Gap of an XYZ ferromagnet at its factorizing field on the cubic lattice with a site on every edge

Spins ½ sit on the cubic lattice with a site on every edge (each corner site has 6 neighbours; each edge site has 2 neighbours). H sums a term h over the bonds: P + Q, where P projects on 3|↑↑⟩ − 5|↓↓⟩ and Q on the singlet. Bound the least nonzero level Δ in the limit of large tori.

All bounds are rounded outwards (lower ones down, upper ones up). The percentage width comes from the printed bounds.

In Pauli matrices, h = 1/2 − (8/17)XX′ − (1/34)YY′ − (2/17)(Z + Z′). The two uniform products of |↑⟩ ± (√15/5)|↓⟩ have zero energy, and overlap by 1/4 per site. This H also governs the second moments of a random circuit of Haar gates on sites of dimension 4.

Upper bounds. Call one ground state's spin 0 and the orthogonal spin 1. Then h gives 01 the energy 16/17 and 11 the energy 2/17, with amplitude −1/17 for 01 ↔ 10 and −√15/17 for 01 ↔ 11. Waves of a few flips become orthogonal to both ground states on large tori. One flip spread evenly over all sites costs 3 × 15/17 = 45/17. The normalized uniform waves of one flip on corner sites, one flip on edge sites and two on bonds have the matrix [[96/17,−2√3/17,−3√10/17], [−2√3/17,32/17,−√30/17], [−3√10/17,−√30/17,98/17]], whose lowest level gives Δ ≤ 1.840. The best one-flip Bloch wave found gives Δ ≤ 1.872. Bloch waves of all configurations within 1, 2 moves of one flip (10, 46 per cell, 0.05 s) give 1.840, 1.838, and 99.0% of the best one's weight is on single flips. Allowing up to 4 moves gains nothing in the first 4 digits.

Lower bounds come from H² ≥ γH. In H², products of disjoint bonds are ≥ 0, and adjacent ones obey {h,h′} ≥ −c(h + h′), with c set by the worse parity sector of three spins:
on ↑↑↑, ↓↓↑, ↓↑↓, ↑↓↓: h + h′ = [[18,−15,0,−15], [−15,42,−17,0], [0,−17,34,−17], [−15,0,−17,42]]/34, {h,h′} = [[81,−195,255,−195], [−195,425,−357,257], [255,−357,289,−357], [−195,257,−357,425]]/578, c = 4/17
Also h² = h. So each bond is left with γ = 1 − 6 × 4/17 ≈ −0.41, which proves nothing.

Knabe's argument squares the star of bonds at each site, which counts each adjacent pair once and each h² twice. The star of 6 at corner sites has gap ≥ 0.915 and the star of 2 at edge sites has gap 13/17. Then each bond is left with γ = 0.915 + 13/17 − 1, and Δ ≥ 0.679.
The octagons of bonds have gap ≥ 1.13. Square each instead, with weight 1/4 so that no product is overcounted, correct the count of h², and pay c for the adjacent pairs left over. Then each bond is left with γ = 1 × 1.13 − 4 × 4/17, and Δ ≥ 0.188.

A semidefinite program instead splits H² − γH, sharing out its nearby products and each P and Q among clusters so that every cluster's operator is ≥ 0:
clusters added | shapes so far | unknown weights | Δ ≥ | seconds
three connected sites | 2 | 4 | fails (≈ −0.41) | 0.02
a site with its neighbours and all their mutual bonds | 3 | 7 | 0.679 | 0.1
loops of 8 sites | 4 | 15 | 1.56 | 0.6
all connected sets of 4 | 6 | 27 | 1.56 | 0.6
all connected sets of 5 | 12 | 72 | 1.790 | 0.9
Without the products of disjoint bonds, the last row would give 0.680.

So 1.790 ≤ Δ ≤ 1.838, a width of 2.6% of the upper bound.